Eight spin-polarized electrons on Haldane's sphere at 2l = 17 with V₃ repulsion

N = 8 spin-polarized electrons share the 18 orbitals of one Landau level on a sphere, a finite shell with l = 17/2. That is one flux quantum above the value 2l = (5/2) N − 4 of Jain's ν = 2/5 state. With n_m the number of pairs of angular momentum 2l − m (m odd), and Haldane's pseudopotentials V_m as coefficients,
H = n₃.
Bound the ground-state energy E.

Bounds are rounded outwards (lower ones down, upper ones up). Gaps come from the printed numbers.

The 9 numbers n_m ≥ 0 sum to 28. Spread evenly over the pair states they give 5.31, the mean energy of all 43,758 states. The occupations 110000000011111100 of the L_z orbitals give E ≤ 3.40. An unrestricted determinant (0.1 s) gives E ≤ 3.18. The best vector in 1,514 occupation states (70 ms) gives E ≤ 2.02. Gaps to the best upper bound are given as shares of the 3.29 gained below that mean.

Minimizing ⟨H⟩ over mean n_m, under conditions that every state obeys, bounds E from below. The rank-k density multipole has the square G_k = 8 + 2 Σ R_k(m) n_m ≥ 0, where the 6j symbol in R_k(m) = 18(−1)^m{17/2 17/2 17−m; 17/2 17/2 k} makes it a polynomial in x = (17 − m)(18 − m)/161.5 − 1: R₁ = x, R₂ = (969 x² + 6 x − 323)/640.
The G_k with k ≤ 8 leave the bound at the trivial 0. So does the full linear program, which leaves a gap of 61%.

For cubic O, O†O + OO† has no three-body part, so it constrains the n_m too. Its positivity for O = a†a†a† (T1: 21 blocks up to 3×3, 20 ms) gives 0.70 (gap 40%). Adding O = a†a†a (T2: 25 blocks up to 9×9, 70 ms) gives 1.27 (gap 23%). In all, 1.27 ≤ E ≤ 2.02, with the lower bound from the run with T2, whose own certificate isn't printed.

The mean n_m at each optimum, and the structure factor from all the unrounded n_m (uncertified):
m | x | spread evenly | linear program | + T1, T2 | best trial
1 | 0.68 | 6.04 | 4.58 | 5.14 | 5.23
3 | 0.30 | 5.31 | 0 | 1.28 | 2.01
5 | −0.03 | 4.58 | 12.82 | 8.06 | 7.47
7 | −0.32 | 3.84 | 1.26 | 3.91 | 3.56
9 | −0.55 | 3.11 | 6.60 | 5.61 | 4.59
11 | −0.74 | 2.38 | 0 | 2.56 | 2.63
13 | −0.88 | 1.65 | 0.05 | 0.92 | 1.42
15 | −0.96 | 0.92 | 2.70 | 0.48 | 0.81
17 | −1.00 | 0.18 | 0 | 0.05 | 0.27
G_k/8 for k = 1, …, 12, linear program: 0, 0.05, 1.15, 1.60, 0, 0.27, 0.07, 1.65, 2.15, 0, 0, 0.20.
+ T1, T2: 0.02, 0.20, 1.53, 0.64, 0.39, 0.30, 0.45, 1.22, 1.27, 0.58, 0.36, 0.51.
Best trial: 0.00, 0.47, 1.14, 0.77, 0.42, 0.33, 0.48, 1.15, 1.10, 0.63, 0.36, 0.53.

With the same H and other fluxes:
2l | E ≥ | E ≤
15 | 2.42 | 3.12
16 | 1.81 | 2.63
17 | 1.27 | 2.02
18 | 0.82 | 1.92
The cusp E(16) + E(18) − 2E(17) lies between −1.41 and 2.01, which leaves its sign open.